27 free fermions in a polyomino of 15 squares

A B C · · ·
· D E F · ·
· G H I J K
L M N O · ·

A to O are unit squares. Spinless fermions fill the lowest 27 levels λₙ of the continuum −∇² in their union, which has hard walls. Bound each level and the total energy. Which level is sin πx sin πy?

Bounds are rounded outwards (lower ones down, upper ones up). Gaps and percentages come from the printed bounds.

With area 15, the Li–Yau bound on the sum is 2π×27²/15 ≥ 305.3. Cutting the region into rectangles, and freeing each side that isn't entirely wall, lowers every level. A rectangle's levels are π² times the sum of (half-waves/length)² along x and y:

piece | size | hard on | levels/π²
ABC | 3×1 | left, right, top | (1/3)² + (1/2)² = 13/36; (2/3)² + (1/2)² = 25/36; 1 + (1/2)² = 5/4; (4/3)² + (1/2)² = 73/36; (1/3)² + (3/2)² = 85/36; too high: (2/3)² + (3/2)² = 97/36
DEFGHI | 3×2 | left | (1/6)² + 0 = 1/36; (1/2)² + 0 = 1/4; (1/6)² + (1/2)² = 5/18; (1/2)² + (1/2)² = 1/2; (5/6)² + 0 = 25/36; (5/6)² + (1/2)² = 17/18; (1/6)² + 1 = 37/36; (1/2)² + 1 = 5/4; (7/6)² + 0 = 49/36; (7/6)² + (1/2)² = 29/18; (5/6)² + 1 = 61/36; (3/2)² + 0 = 9/4; (1/6)² + (3/2)² = 41/18; (7/6)² + 1 = 85/36; too high: (1/2)² + (3/2)² = 5/2
JK | 2×1 | right, bottom, top | (1/4)² + 1 = 17/16; (3/4)² + 1 = 25/16; too high: (5/4)² + 1 = 41/16
LMNO | 4×1 | left, right, bottom | (1/4)² + (1/2)² = 5/16; (1/2)² + (1/2)² = 1/2; (3/4)² + (1/2)² = 13/16; 1 + (1/2)² = 5/4; (5/4)² + (1/2)² = 29/16; (1/4)² + (3/2)² = 37/16; too high: (1/2)² + (3/2)² = 5/2

Hard partitions raise every level:

piece | size | levels/π²
ABC | 3×1 | (1/3)² + 1 = 10/9; (2/3)² + 1 = 13/9; 1 + 1 = 2; (4/3)² + 1 = 25/9; too high: (5/3)² + 1 = 34/9
DEFGHIMNO | 3×3 | (1/3)² + (1/3)² = 2/9; (1/3)² + (2/3)² = 5/9; (2/3)² + (1/3)² = 5/9; (2/3)² + (2/3)² = 8/9; (1/3)² + 1 = 10/9; 1 + (1/3)² = 10/9; (2/3)² + 1 = 13/9; 1 + (2/3)² = 13/9; (1/3)² + (4/3)² = 17/9; (4/3)² + (1/3)² = 17/9; 1 + 1 = 2; (2/3)² + (4/3)² = 20/9; (4/3)² + (2/3)² = 20/9; 1 + (4/3)² = 25/9; (4/3)² + 1 = 25/9; (1/3)² + (5/3)² = 26/9; (5/3)² + (1/3)² = 26/9; (2/3)² + (5/3)² = 29/9; (5/3)² + (2/3)² = 29/9; too high: (4/3)² + (4/3)² = 32/9
JK | 2×1 | (1/2)² + 1 = 5/4; 1 + 1 = 2; (3/2)² + 1 = 13/4; too high: (1/2)² + 2² = 17/4
L | 1×1 | 1 + 1 = 2; too high: 1 + 2² = 5

Crouzeix–Raviart levels μₙ on triangles of diameter at most h give 1/λₙ ≤ 1/μₙ + (0.1893h)² (Liu). This proves λ₃₂ ≥ 34.9, which lets the Lehmann–Goerisch method turn 31 piecewise polynomial Ritz functions into lower bounds. Level by level, there are four lower bounds and two upper ones:

n | ≥ cut | ≥ enclosing 6×4 box | ≥ Liu | ≥ Lehmann | ≤ Ritz | ≤ partitioned
1 | 0.27 | 0.89 | 1.85 | 1.86425 | 1.86426 | 2.20
2 | 2.46 | 1.71 | 3.91 | 3.93536 | 3.93538 | 5.49
3 | 2.74 | 2.74 | 4.92 | 4.95462 | 4.95464 | 5.49
4 | 3.08 | 3.08 | 6.54 | 6.57665 | 6.57667 | 8.78
5 | 3.56 | 3.56 | 8.25 | 8.30214 | 8.30216 | 10.97
6 | 4.93 | 4.93 | 8.93 | 9.01652 | 9.01656 | 10.97
7 | 4.93 | 5.00 | 10.13 | 10.20701 | 10.20703 | 10.97
8 | 6.85 | 5.82 | 11.35 | 11.42418 | 11.42420 | 12.34
9 | 6.85 | 6.64 | 11.94 | 12.01543 | 12.01545 | 14.26
10 | 8.01 | 6.85 | 12.45 | 12.53134 | 12.53137 | 14.26
11 | 9.32 | 7.47 | 13.16 | 13.24674 | 13.24676 | 14.26
12 | 10.14 | 8.01 | 14.45 | 14.55358 | 14.55360 | 18.65
13 | 10.48 | 9.32 | 15.94 | 16.04851 | 16.04854 | 18.65
14 | 12.33 | 9.93 | 16.55 | 16.66840 | 16.66843 | 19.74
15 | 12.33 | 10.14 | 17.18 | 17.32135 | 17.32138 | 19.74
16 | 12.33 | 10.48 | 18.75 | 18.90959 | 18.90962 | 19.74
17 | 13.43 | 10.96 | 19.60 | 19.73920 | 19.73921 | 19.74
18 | 15.42 | 12.33 | 20.12 | 20.34467 | 20.34476 | 21.94
19 | 15.90 | 12.33 | 20.97 | 21.15532 | 21.15536 | 21.94
20 | 16.72 | 12.40 | 22.81 | 23.06738 | 23.06751 | 27.42
21 | 17.88 | 14.05 | 23.80 | 24.07345 | 24.07359 | 27.42
22 | 20.01 | 14.25 | 24.28 | 24.54125 | 24.54138 | 27.42
23 | 22.20 | 15.42 | 25.21 | 25.47867 | 25.47894 | 28.52
24 | 22.48 | 15.69 | 26.71 | 26.99380 | 26.99419 | 28.52
25 | 22.82 | 15.90 | 27.91 | 28.28653 | 28.28704 | 31.81
26 | 23.30 | 16.51 | 28.82 | 29.23822 | 29.23882 | 31.81
27 | 23.30 | 16.72 | 29.37 | 29.76308 | 29.76388 | 32.08

Below, bracketing sums the cut and partitioned columns, and the finer Liu row and the last row sum theirs. The other rows are separate runs. Rows with a polynomial degree use Lehmann–Goerisch and Ritz, on meshes that are plain or graded towards the re-entrant corners. Liu's totals are compared with the last upper bound.

method | size | total ≥ | total ≤ | gap/upper | time
bracketing | 4 and 4 pieces | 324 | 506 | 36% | –
Liu, h = 0.35 | 676 edges | 395.1 | – | 12% | 0.1 s
Liu, h = 0.088 | 11344 edges | 445.9 | – | 0.97% | 3.0 s
degree 2 | 197 functions | no bound, as Ritz value 31 is 36.82 | 470.6 | – | 30 ms
degree 3 | 475 functions | 443.6 | 451.6 | 1.8% | 0.1 s
degree 3, graded | 985 functions | 447.9 | 451.0 | 0.69% | 0.2 s
degree 5, graded | 4291 functions | 450.2572 | 450.2608 | 0.00080% | 0.6 s

The function sin πx sin πy vanishes on every grid line, so 2π² = 19.739… is an exact level. Only the enclosure of λ₁₇ contains it, so it is that level, and simple. It has 15 nodal domains, where Courant's theorem allows 17.